Critical couplings of the well (e^(−r) − e^(−4r))/r in two dimensions, from Birman–Schwinger traces

In the continuum in two dimensions, H = −∇² − g v(r) (ħ = 1, mass ½), with v(r) = (e^(−r) − e^(−4r))/r. Bound states with |m| = 1 appear at couplings g₁ < g₂ < …. Bound the first two from the sums Tₙ = Σⱼ gⱼ⁻ⁿ, then repeat for |m| = 2 and for |m| = 3.

Bounds are rounded outwards (lower ones down, upper ones up). Percentages come from the printed numbers.

At zero energy the radial function is r f, with f″ + 3f′/r = −g v f and f(0) = 1. It decays when the Jost function D(g) = f(∞) vanishes. Expanding f = Σ(−g)ⁿfₙ gives f₀ = 1 and fₙ₊₁(r) = ∫₀^r s v(s) [1 − (s/r)²] fₙ(s) ds/2, and these nested integrals were enclosed with piecewise Taylor polynomials in 0.3 s. With D = Σ(−g)ⁿdₙ:

d₁ = ∫ r v dr/2 = 3/8 = 0.375
d₂ ≈ 0.04999860, d₃ ≈ 0.003421700, d₄ ≈ 0.0001422614, d₅ ≈ 3.968720×10⁻⁶, d₆ ≈ 7.936295×10⁻⁸

Decimals are shown rounded, and later steps use unrounded values. D is the determinant Π(1 − g/gⱼ) of a positive kernel, so T₁ = d₁, T₂ = d₁T₁ − 2d₂, and so on by Newton's identities:

T₂ ≈ 0.1406250 − 0.09999721 ≈ 0.04062779
T₃ ≈ 0.015235422 − 0.018749476 + 0.010265101 ≈ 0.006751047
T₄ ≈ 0.002531643 − 0.002031333 + 0.001283138 − 0.0005690457 ≈ 0.001214402
T₅ ≈ 0.0002233694, T₆ ≈ 0.00004137751

Positivity means Tₙ^(−1/n) < g₁ < Tₙ₋₁/Tₙ. By Bonferroni's inequalities, the first zero of D cut off at order n is a lower bound for odd n and an upper one for even n. A validated node count gives 5.37872 < g₁ < 5.37873, and brackets give each printed bound's relative error, from the middle of that interval.

n | Tₙ^(−1/n) | Tₙ₋₁/Tₙ | zero at order n
1 | 2.66 (51%) | none | 2.66 (51%)
2 | 4.96 (7.8%) | 9.24 (72%) | none
3 | 5.291 (1.6%) | 6.02 (12%) | 4.59 (15%)
4 | 5.356 (0.42%) | 5.56 (3.4%) | 5.82 (8.2%)
5 | 5.3727 (0.11%) | 5.437 (1.1%) | 5.350 (0.53%)
6 | 5.3769 (0.034%) | 5.399 (0.38%) | 5.3812 (0.046%)

Four traces also define a 2×2 Ritz problem, (T₁ − gT₂)(T₃ − gT₄) = (T₂ − gT₃)², or g² − 48.14701g + 234.2017 = 0. Its roots G₁ ≈ 5.4904 and G₂ ≈ 42.657 give g₁ ≤ 5.50, 1.5 times closer than T₃/T₄, and g₂ ≤ 42.7. Taking G₂⁻⁴ ≈ 3.02×10⁻⁷ out of T₄ raises that trace's bound from 5.35684 to g₁ ≥ 5.35718, which removes 1.6% of its error. Taking G₁⁻² ≈ 0.033174 out of T₂ gives g₂ ≥ 11.5, which is 25% below the node count's g₂ ≈ 15.275.

For |m| = 2, the kernel is [1 − (s/r)⁴]/4:
d₁ = ∫ r v dr/4 = 3/16 = 0.1875
d₂ ≈ 0.01479466, d₃ ≈ 0.0006682617, d₄ ≈ 0.00001976737
T₂ ≈ 0.035156250 − 0.029589314 ≈ 0.005566936
T₃ ≈ 0.00104380045 − 0.00277399821 + 0.00200478510 ≈ 0.0002745873
T₄ ≈ 0.00005148513 − 0.00008236091 + 0.00012529907 − 0.00007906949 ≈ 0.00001535380
Then g² − 134.0121g + 2034.095 = 0, so 15.97 ≤ g₁ ≤ 17.5 and, from T₃, 22.6 ≤ g₂ ≤ 116.6.

For |m| = 3, the kernel is [1 − (s/r)⁶]/6:
d₁ = ∫ r v dr/6 = 1/8 = 0.125
d₂ ≈ 0.006969577, d₃ ≈ 0.0002330516, d₄ ≈ 5.298172×10⁻⁶
T₂ ≈ 0.015625000 − 0.013939154 ≈ 0.001685846
T₃ ≈ 0.00021073081 − 0.00087119710 + 0.00069915487 ≈ 0.00003868858
T₄ ≈ 4.836072×10⁻⁶ − 0.000011749636 + 0.000029131453 − 0.000021192690 ≈ 1.025199×10⁻⁶
Then g² − 271.7961g + 8612.528 = 0, so 31.4 ≤ g₁ ≤ 36.7 and, from T₄, 38.2 ≤ g₂ ≤ 236.

In these two cases node counts give g₁ ≈ 16.324 and 32.910, and g₂ ≈ 30.986 and 52.341, so g₂/g₁ goes from 2.84 to 1.90 and 1.59. Bargmann's 1/T₁ now falls short of g₁ by 67% and 76%, and T₂^(−1/2) by 18% and 26%. These intervals don't order the second |m| = 1 level and the first |m| = 3 level, which the node count puts at g ≈ 15.275 and 32.910.